A moment hierarchy for spins 5/2 on a polyhedron of 9 quadrilaterals and 6 pentagons

All 20 sites have spin s = 5/2. H = Σ J Sᵢ·Sⱼ over 33 bonds:
J = 1 on the path 1–2–…–20, 1–4, 1–11, 2–10, 3–8, 5–8, 5–12, 6–14, 7–15, 9–16, 10–18, 11–19, 13–16, 13–20, 17–20
It has 3.7×10¹⁵ states and 12 site symmetries. Enclose its ground-state energy E₀.

Bounds are rounded outwards (lower ones down, upper ones up). Gaps and percentages come from the printed bounds.

Luttinger–Tisza. As a matrix, J + diag(μ) ⪰ 0 for μ = 2.7 on {1,2,3,4,6,7,14,15,17,18,19,20}, 3.33 on {5,8,10,11,13,16} and 1.89 on {9,12}. Then H + ½Σ μSᵢ² is a sum of squares, and E₀ ≥ −½Σ μ s(s+1) = −½(12×2.7×8.75 + 6×3.33×8.75 + 2×1.89×8.75) ≥ −245.70. With s² instead, unentangled states have ⟨H⟩ ≥ −175.50.

Or split H into solvable pieces and their symmetry images, and add up the minima. S(A) sums the spins on the sites A:
  0.5 S₅·S(4,6,8,12) ≥ −0.5×(5/2)×(10 + 1) = −13.75 [6 images]
  0.5 S₁·S(2,4,11) ≥ −0.5×(5/2)×(15/2 + 1) = −10.625 [12 images]
  0.5 S₉·S(8,10,16) ≥ −0.5×(5/2)×(15/2 + 1) = −10.625; likewise S₁₂·S(5,11,13)
Pairs in several pieces get their full J: 2×0.5 = 1 on 1–2, 1–4, 1–11, 5–8, 5–12 (and pairs equivalent by symmetry). So E₀ ≥ −6×13.75 − 12×10.625 − 2×10.625 = −231.25. Luttinger–Tisza's optimum would make 0.5 S₁·S(2,4,11) ≈ −11.8, below its minimum.

Matrix-product states of spin 0 keeping 10, 30, 100 and 300 multiplets (83 s) certify E₀ ≤ −186.15, −191.95, −194.68 and −195.32. From below, minimize ⟨H⟩ over moments that obey ⟨O†O⟩ ≥ 0 for O in a growing span of operators, and two commutator conditions that any ground state meets. Quadratics are Sᵢ·Sⱼ, Sᵢ×Sⱼ and the symmetric traceless tensors SᵢᵃSⱼᵇ (also with i = j). Gaps are relative to the best trial energy, −195.32:
  the identity and the 20 spins, which is Luttinger–Tisza with the best μ (23 moments, <0.1 s): E₀ ≥ −245.65, gap 26%
  + quadratics on the 33 bonds (248 moments, <0.1 s): E₀ ≥ −200.36, gap 2.6%
  + quadratics on 93 pairs within distance 2 (994 moments, 1 s): E₀ ≥ −199.60, gap 2.2%
  + quadratics on all 190 pairs (1632 moments, 6 s): E₀ ≥ −198.99, gap 1.9%
  + ⟨[H, Sᵢ·Sⱼ×Sₖ]⟩ = 0 (1632 moments, 6 s): E₀ ≥ −198.86, gap 1.8%
  + ⟨[O†, [H, O]]⟩ ≥ 0 (1632 moments, 21 s): E₀ ≥ −198.13, gap 1.4%
So −9.907 ≤ E₀/20 ≤ −9.766. Entanglement gains at least −175.5 + 195.32 = 19.82, and the enclosure's width, 2.81, is 14% of that.

The quadratics gain 46.66 in reaching −198.99. That bound falls to −202.99 (9% of the gain lost) without Sᵢ·Sⱼ, falls to −234.50 (76% of the gain lost) without Sᵢ×Sⱼ and falls to −199.09 (under 1% of the gain lost) without the tensors.

Uncertified mean ⟨Sᵢ·Sⱼ⟩ in the last relaxation (trial state in brackets), for 81 of the 190 pairs:
  distance 1: −7.20 (−7.16) on 6 pairs like 1–2, −6.09 (−5.98) on 6 pairs like 1–4, −5.80 (−5.74) on 12 pairs like 1–11, −6.82 (−6.78) on 3 pairs like 5–8, −4.71 (−4.54) on 6 pairs like 5–12
  distance 2: 5.32 (5.21) on 6 pairs like 1–3, 2.64 (2.54) on 12 pairs like 1–5
  distance 3: −2.37 (−2.19) on 12 pairs like 1–6
  distance 4: 2.32 (2.15) on 12 pairs like 1–7
  distance 5: −1.51 (−1.31) on 6 pairs like 1–15
The pieces' gap of 18% arises as the trial state's unrounded correlations give 0.5 S₅·S(4,6,8,12) ≈ −11.4 against −13.75, 0.5 S₁·S(2,4,11) ≈ −9.4 against −10.625 and 0.5 S₉·S(8,10,16) ≈ −6.8 against −10.625.

With ⟨H⟩ at most the trial energy, quadratics and commutators certify that in any ground state ⟨Sᵢ·Sⱼ⟩, averaged over the 6 pairs like 5–12, is in [−5.46, −3.37], out of [−8.75, 6.25]. Likewise S(S+1) ≤ 20.6, so the total spin is at most 4.